Consistent marginals for the spin-½ Heisenberg chain of linked squares

Each cell n ∈ ℤ has spins aₙ, bₙ, cₙ and dₙ of length ½ (ħ = 1), and

H = Σₙ [aₙ·bₙ + aₙ·cₙ + bₙ·dₙ + cₙ·dₙ + 1.5 dₙ·aₙ₊₁].

Bound the ground-state energy per cell, e, by requiring a cluster's density matrix to look translation invariant.

Gaps and percentages come from the printed, rounded numbers, unless stated otherwise.

On the consecutive sites a₁, b₁, c₁, d₁, a₂, b₂, c₂, d₂ (written a₁…d₂), sharing each term equally among its copies gives

K = (1/2) (a₁·b₁ + a₂·b₂ + a₁·c₁ + a₂·c₂ + b₁·d₁ + b₂·d₂ + c₁·d₁ + c₂·d₂) + (3/2) d₁·a₂,

whose translates add up to H. The lowest sectors of K begin at −2.4353 for total spin 0 (14 multiplets), −2.245 for 1 (28) and −1.528 for 2 (20). So e ≥ −2.436 (bounds are verified and rounded outwards). Averaged over translations, the true state has the same reduced density matrix (marginal) on a₁…d₁ and a₂…d₂, and minimizing ⟨K⟩ under that condition raises the bound to −2.256. To see what matters, each row below requires one more operator to have the same mean on all its copies in the cluster. Each was picked for its gain and simplicity, from up to 13 tried at that step.

operator | copies' means in the previous optimal density matrix | e ≥ | part of the full gain so far | lost if only this row is dropped (from unrounded values)
aₙ·bₙ | −0.50, −0.31 | −2.415 | 12% | 48%
aₙ·cₙ | −0.60, −0.29 | −2.300 | 76% | 59%
(aₙ·bₙ)(cₙ·dₙ) | 0.263, 0.324 | −2.270 | 92% | 17%
bₙ·dₙ | −0.39, −0.51 | −2.257 | 99% | 7%

The multipliers of these conditions add terms that cancel between translates. Rounded, they give the certificate

K′ = −0.3 a₁·b₁ + 1.3 a₂·b₂ − 0.1 a₁·c₁ + 1.1 a₂·c₂ + 0.7 b₁·d₁ + 0.3 b₂·d₂ + 0.5 c₁·d₁ + 0.5 c₂·d₂ + 1.5 d₁·a₂ − 0.8 (a₁·b₁)(c₁·d₁) + 0.8 (a₂·b₂)(c₂·d₂).

The lowest sectors of K′ begin at −2.258 for total spin 0, −2.237 for 1 and −2.095 for 2. So e ≥ −2.258. The last row's −2.257 uses the multipliers before rounding, and the full −2.256 uses all the conditions, in separate certificates.

Matrix-product states of bond dimension χ give e ≤ −1.973 (χ = 2), −2.205 (χ = 4), −2.2122 (χ = 8) and −2.2126 (χ = 16 to 32). The best product state found has −1.3750, so the correlation energy is about 0.8376. The table's three lower bounds impose no condition, equal means for the terms of H, and equal marginals. The gap from the third to −2.2126 is given relative to the correlation energy.

best cluster tried of each length | states | no condition | terms of H | marginals | gap | time
a₁…a₂ | 32 | −2.448 | −2.448 | −2.448 | 28% | 0.08 s
d₁…a₃ | 64 | −2.256 | −2.256 | −2.256 | 5.2% | 0.04 s
a₁…c₂ | 128 | −2.300 | −2.256 | −2.256 | 5.2% | 0.1 s
a₁…d₂ | 256 | −2.436 | −2.256 | −2.256 | 5.2% | 0.2 s
b₁…b₃ | 512 | −2.366 | −2.244 | −2.233 | 2.4% | 0.2 s
b₁…c₃ | 1024 | −2.226 | −2.2224 | −2.2222 | 1.1% | 0.3 s
a₁…c₃ | 2048 | −2.265 | −2.2214 | −2.2197 | 0.85% | 2 s
b₁…a₄ | 4096 | −2.266 | −2.2182 | −2.2176 | 0.60% | 9 s

Hence −2.2176 ≤ e ≤ −2.2126. The lower bound comes from the marginals on b₁…a₄, by a separate certificate that is not printed. On b₁…a₄, operators outside H close 11% of the gap left at −2.2182.

uncertified mean | optimum on 8 spins | on 12 | trial state
aₙ·bₙ | −0.435 | −0.438 | −0.439
aₙ·cₙ | −0.435 | −0.438 | −0.439
bₙ·dₙ | −0.435 | −0.437 | −0.439
cₙ·dₙ | −0.435 | −0.437 | −0.439
dₙ·aₙ₊₁ | −0.345 | −0.312 | −0.304
(aₙ·bₙ)(cₙ·dₙ) | 0.303 | 0.318 | 0.324

The optimum has entropy under 0.01 bits on a₁…d₂ but 1.28 on a₁…d₁, a drop that no translation-invariant state can have. On b₁…a₄ the drop is 0.44 bits.

With coefficient g on O = dₙ·aₙ₊₁, equal marginals within a₁…c₃ and freshly optimized trial states with χ ≤ 16 give:

g | e ≥ | e ≤ | product state | gap | ⟨O⟩ at the optimum | in the trial state
0.375 | −2.01142 | −2.01126 | −1.09375 | 0.017% | −0.063 | −0.062
0.75 | −2.0493 | −2.0481 | −1.1875 | 0.14% | −0.141 | −0.136
1.5 | −2.2197 | −2.2126 | −1.3750 | 0.85% | −0.314 | −0.304
2.25 | −2.513 | −2.499 | −1.563 | 1.5% | −0.459 | −0.454
3 | −2.896 | −2.880 | −1.750 | 1.4% | −0.554 | −0.554